Anticommuting sets for nine Pauli strings on five qubits

Each site has a spin ½ with Pauli matrices X, Y, Z, and a string is a product of these. Enclose the lowest eigenvalue E₀ of
  (a) H = −X₁Z₃ + X₂Z₃ + Z₂Z₄ − X₂Y₅ + Z₄Y₅ + X₁Y₃Z₄ − Z₁Z₃Z₅ + Z₁Y₄X₅ + X₂Z₃Z₄
  (b) H = −4X₁Z₃ − X₂Z₃ − 4Z₂Z₄ − X₂Y₅ + 4Z₄Y₅ − 3X₁Y₃Z₄ + 4Z₁Z₃Z₅ − 2Z₁Y₄X₅ − X₂Z₃Z₄

Bounds are rounded outwards (lower ones down, upper ones up). Percentages come from the rounded numbers as printed.

(a) Giving each term its own lowest eigenvalue, E₀ ≥ −9. These terms anticommute:
  X₁Z₃ with X₁Y₃Z₄, Z₁Z₃Z₅, Z₁Y₄X₅
  X₂Z₃ with Z₂Z₄, X₁Y₃Z₄
  Z₂Z₄ with X₂Y₅, Z₁Y₄X₅, X₂Z₃Z₄
  X₂Y₅ with Z₁Z₃Z₅, Z₁Y₄X₅
  Z₄Y₅ with Z₁Z₃Z₅
  X₁Y₃Z₄ with X₂Z₃Z₄
  Z₁Z₃Z₅ with Z₁Y₄X₅
  Z₁Y₄X₅ with X₂Z₃Z₄
A sum Σ aP of mutually anticommuting strings squares to Σ a², so it is at least −√(Σ a²). Splitting the terms into such groups,
  X₂Z₃ + Z₂Z₄ ≥ −√(1 + 1) = −√2
  X₂Z₃Z₄ + X₁Y₃Z₄ ≥ −√(1 + 1) = −√2
  Z₁Y₄X₅ − Z₁Z₃Z₅ − X₂Y₅ ≥ −√(1 + 1 + 1) = −√3
  −X₁Z₃ + Z₄Y₅ ≥ −2 (term by term)
and E₀ ≥ −2 − 2√2 − √3 ≥ −6.5605.

Putting a = ⟨P⟩ gives Σ⟨P⟩² ≤ 1 on any such set. These inequalities can be added with weights, even where the sets overlap. The weighted sets
  2 × {X₁Z₃, X₁Y₃Z₄}
  4 × {X₂Z₃, X₁Y₃Z₄}
  4 × {Z₂Z₄, Z₁Y₄X₅, X₂Z₃Z₄}
  2 × {X₁Z₃, Z₁Z₃Z₅, Z₁Y₄X₅}
  3 × {Z₂Z₄, X₂Y₅, Z₁Y₄X₅}
  1 × {X₂Y₅, Z₁Z₃Z₅, Z₁Y₄X₅}
  4 × {Z₄Y₅, Z₁Z₃Z₅}
add up to 4⟨X₁Z₃⟩² + 4⟨X₂Z₃⟩² + 7⟨Z₂Z₄⟩² + 4⟨X₂Y₅⟩² + 4⟨Z₄Y₅⟩² + 6⟨X₁Y₃Z₄⟩² + 7⟨Z₁Z₃Z₅⟩² + 10⟨Z₁Y₄X₅⟩² + 4⟨X₂Z₃Z₄⟩² ≤ 20. By Cauchy–Schwarz, with each squared coupling divided by its coefficient in that sum,
  ⟨H⟩² ≤ 20·(1/4 + 1/4 + 1/7 + 1/4 + 1/4 + 1/6 + 1/7 + 1/10 + 1/4) = 757/21,
so E₀ ≥ −6.0040.

For an upper bound, start from the state with X₁Z₃ = X₂Y₅ = 1, X₂Z₃ = X₂Z₃Z₄ = Z₄Y₅ = −1. With c = cos θ and s = sin θ, U = exp(iθG/2) has U†PU = cP + i·sPG if P anticommutes with G. Apply U in turn for
  G = X₃Z₄, c₁ = 24/25, s₁ = −7/25
  G = Y₂Z₄Y₅, c₂ = 24/25, s₂ = −7/25
  G = Z₁Z₃Z₄X₅, c₃ = 24/25, s₃ = 7/25
  G = Z₁X₂Y₄Z₅, c₄ = 24/25, s₄ = −7/25
Only products of the fixed strings have nonzero means in the starting state, so ⟨X₁Z₃⟩ = c₁c₃c₄ = 13824/15625, ⟨X₂Z₃⟩ = −c₁c₂ = −576/625, ⟨Z₂Z₄⟩ = s₂ = −7/25, ⟨X₂Y₅⟩ = c₂c₃c₄ = 13824/15625, ⟨Z₄Y₅⟩ = −c₃ = −24/25, ⟨X₁Y₃Z₄⟩ = s₁ = −7/25, ⟨Z₁Z₃Z₅⟩ = s₃ = 7/25, ⟨Z₁Y₄X₅⟩ = c₂c₃s₄ = −4032/15625, ⟨X₂Z₃Z₄⟩ = −c₁c₂c₄ = −13824/15625. This gives ⟨H⟩ = −13824/15625 − 576/625 − 7/25 − 13824/15625 − 24/25 − 7/25 − 7/25 − 4032/15625 − 13824/15625 ≤ −5.6338.

Hence −6.0040 ≤ E₀ ≤ −5.6338, a gap of 6.6% of the trial energy's depth below the spectrum's mean (at 0). Numerically (uncertified) E₀ ≈ −5.6773, so the lower bound has 88% of the slack. In the numerical ground state the sets have Σ⟨P⟩² ≈ 0.84, 0.91, 0.92, 0.89, 0.90, 0.89, 0.98. Equality in the bound would need, among other things, ⟨X₁Y₃Z₄⟩ ≈ −0.56, ⟨Z₁Z₃Z₅⟩ ≈ 0.48 and ⟨Z₂Z₄⟩ ≈ −0.48, where that state has −0.39, 0.33 and −0.35.

(b) Term by term, E₀ ≥ −24. Grouping the terms,
  −4X₁Z₃ − 3X₁Y₃Z₄ ≥ −√(16 + 9) = −5
  −4Z₂Z₄ − X₂Z₃Z₄ − 2Z₁Y₄X₅ ≥ −√(16 + 1 + 4) = −√21
  4Z₁Z₃Z₅ + 4Z₄Y₅ ≥ −√(16 + 16) = −4√2
  −X₂Z₃ − X₂Y₅ ≥ −2 (term by term)
and E₀ ≥ −7 − 4√2 − √21 ≥ −17.2395.

The weighted sets
  2 × {X₂Z₃, Z₂Z₄}
  5 × {X₁Z₃, X₁Y₃Z₄}
  2 × {Z₂Z₄, Z₁Y₄X₅, X₂Z₃Z₄}
  2 × {X₁Z₃, Z₁Z₃Z₅, Z₁Y₄X₅}
  2 × {Z₂Z₄, X₂Y₅, Z₁Y₄X₅}
  6 × {Z₄Y₅, Z₁Z₃Z₅}
add up to 7⟨X₁Z₃⟩² + 2⟨X₂Z₃⟩² + 6⟨Z₂Z₄⟩² + 2⟨X₂Y₅⟩² + 6⟨Z₄Y₅⟩² + 5⟨X₁Y₃Z₄⟩² + 8⟨Z₁Z₃Z₅⟩² + 6⟨Z₁Y₄X₅⟩² + 2⟨X₂Z₃Z₄⟩² ≤ 19. By Cauchy–Schwarz,
  ⟨H⟩² ≤ 19·(16/7 + 1/2 + 16/6 + 1/2 + 16/6 + 9/5 + 16/8 + 4/6 + 1/2) = 18069/70,
so E₀ ≥ −16.0664.

For an upper bound, take these blocks side by side (unnormalized, with Z = 1 on ↑):
  |↑↑↑⟩ − 2i|↑↑↓⟩ − 6i|↑↓↑⟩ − 4|↑↓↓⟩ − 2|↓↑↑⟩ + i|↓↑↓⟩ + 4i|↓↓↑⟩ + 6|↓↓↓⟩ on sites 1, 3 and 5, with ⟨Z₃⟩ = −47/57, ⟨Y₅⟩ = −52/57, ⟨X₁Y₃⟩ = 32/57, ⟨X₁Z₃⟩ = 44/57, ⟨Z₁X₅⟩ = 0, ⟨Z₁Z₃Z₅⟩ = −23/57
  3|↑↑⟩ − |↓↑⟩ on sites 2 and 4, with ⟨X₂⟩ = ⟨X₂Z₄⟩ = −3/5, ⟨Y₄⟩ = 0, ⟨Z₄⟩ = 1, ⟨Z₂Z₄⟩ = 4/5
A term's mean is the product of its parts' means in the blocks. This gives ⟨H⟩ = −4·(44/57) − (−3/5)·(−47/57) − 4·(4/5) − (−3/5)·(−52/57) + 4·(−52/57) − 3·(32/57) + 4·(−23/57) − (−3/5)·(−47/57) = −842/57 ≤ −14.7719.

Hence −16.0664 ≤ E₀ ≤ −14.7719, a gap of 8.8% of the trial energy's depth below the spectrum's mean (at 0). Numerically E₀ ≈ −15.1793, so the lower bound has 69% of the slack. In the ground state the sets have Σ⟨P⟩² ≈ 0.89, 0.88, 0.95, 0.79, 0.93, 0.96. Equality in the bound would need, among other things, ⟨Z₁Z₃Z₅⟩ ≈ −0.59, ⟨Z₁Y₄X₅⟩ ≈ 0.39 and ⟨X₁Y₃Z₄⟩ ≈ 0.71, where that state has −0.49, 0.25 and 0.63.